Ten s and d bosons between the U(5), O(6) and SU(3) limits: the lowest L = 4 level

In the interacting boson model of a nucleus, ten bosons occupy one s and five d states. With n_d the number of d bosons, d̃_m = (−1)^m d_(−m) and T_k = [d† × d̃] coupled to rank k,
H = 35 n_d − Q·Q, Q = d†s + s†d̃ − 0.2 (√7/2) T₂,
in units of the quadrupole strength. Bound E, the lowest energy with angular momentum L = 4.

After allowing for any numerical error, bounds are rounded outwards (lower ones down, upper ones up), and gaps come from the printed numbers. In the pair matrices, diagonal elements are rounded down, and the others away from zero.

Q = 0.8 Q′ + 0.2 Q″ mixes generators of O(6) and SU(3), so Q·Q = 0.8 Q′·Q′ + 0.2 Q″·Q″ − 0.28 T₂·T₂. In the labels σ of O(6) and τ of O(5), Q′·Q′ = σ(σ + 4) − τ(τ + 3), while Q″·Q″ = C/2 − 3L(L + 1)/8 with the SU(3) Casimir C = λ² + μ² + λμ + 3λ + 3μ, and T₂·T₂ = [4n_d(n_d + 5) − 4τ(τ + 3) + L(L + 1)]/14. So at L = 4, H = f − 0.8 σ(σ + 4) − 0.1 C, with f = 35.4 n_d + 0.08 n_d² + 0.72 τ(τ + 3) + 1.9, and E is at least the sum of the parts' minima. This L allows τ = 2, 3, 4, 5, 6, … with n_d = τ, τ + 2, …, and f is least at n_d = 2, τ = 2. With σ ≤ 10 and C ≤ 20·23 (at λ = 20, μ = 0), E ≥ 80.22 − 112 − 46 ≥ −77.78. The first two parts both conserve τ, and together are tridiagonal in n_d, since σ(σ + 4) = 10·14 − P†P with P = d̃·d̃ − s². At τ = 2 the diagonal is (13.02, 78.38, 157.18, 249.42, 355.1) and the off-diagonal −0.8·(√1008, √1320, √936, √240), with no eigenvalue below 3.68. Next, τ = 3 has none below 35.58, τ = 4 none below 70.87 and τ = 5 none below 109.35, nor do the remaining τ. So E ≥ 3.68 − 46 ≥ −42.32.

H is also a sum over 45 pairs, once one-body terms are shared among 9 partners. On the pair states (s², d²) of spin 0, (sd, d²) of spin 2 and d² of spin 4, the pair Hamiltonian, rounded so that its lowest eigenvalues can only fall, is [−1.1112, −4.4722; −4.4722, 7.4], [1.2144, 0.7484; 0.7484, 7.57] and 7.5, with lowest eigenvalues ≥ −3.029, 1.1274 and 7.5. So E ≥ 45·(−3.029) ≥ −136.31. Fixing ⟨L·L⟩ = 20 gives −73.47. That optimum is no state, since its unrounded moments give ⟨|d†s − s†d̃|²⟩ ≈ −31 and ⟨T₃·T₃⟩ ≈ −2.4.

Squares of one-body operators can't be negative, so they can be subtracted from H first, as can any multiple of L·L − 20, which vanishes in this sector. The best choice, rounded, is O₁†·O₁ + 0.93 (L·L − 20), with O₁ = −0.4 d†s + 1.3 s†d̃ + 0.1 (√7/2) T₂. The pair matrices become [−0.8756, −2.1467; −2.1467, 17.3188], [−1.1209, 0.58; 0.58, 11.9513] and −1.1562, with lowest eigenvalues ≥ −1.1255, −1.1466 and −1.1562. So E ≥ 45·(−1.1562) ≥ −52.03. Unrounded, the bound is −50.55. Reoptimized, it falls to −65.50 without the squares of rank 2, while any other one kind can be left out to these digits.

The lowest L = 4 states of the three symmetry limits, and diagonalization (159 states), give upper bounds. The relaxations' moments are uncertified.
source | bound on E | ⟨n_d⟩ | ⟨n_d²⟩ | ⟨Q·Q⟩
U(5) vibrator | ≤ −4.17 | 2.00 | 4.00 | 74.18
O(6) γ-soft rotor | ≤ 28.28 | 4.55 | 23.09 | 130.82
SU(3) rotor | ≤ 100.20 | 6.49 | 44.41 | 126.99
diagonalization | ≤ −20.09 | 2.45 | 6.78 | 105.75
with squares (30 ms) | ≥ −50.55 | 1.15 | 6.50 | 90.92
pairs and L·L (20 ms) | ≥ −73.47 | 1.36 | 13.62 | 121.12
So −42.32 ≤ E ≤ −20.09, with the lower bound from the tridiagonal matrices. Relative to the quadrupole energy 105.75, the gaps are 55% for the separate Casimirs, 21% for the tridiagonal bound, 50% for pairs with ⟨L·L⟩ fixed and 29% with squares. Those last two fix only the mean of L·L, and mixing 1/21 of the true L = 20 level into the L = 0 one meets that at the energy (1/21)·337.50 + (20/21)·(−68.07) ≈ −48.76, which no positivity condition could exclude.

Two lower bounds and the upper bound, for even L up to 8:
L | tridiagonal | with squares | E ≤
0 | −96.60 | −68.79 | −68.07
2 | −71.88 | −63.55 | −46.66
4 | −42.32 | −50.55 | −20.09
6 | −8.33 | −30.10 | 11.14
8 | 29.81 | −2.19 | 46.64
E(2) − E(0) lies between 4.52 and 22.13, and the ratio [E(4) − E(0)]/[E(2) − E(0)] between 1.19 and 10.62.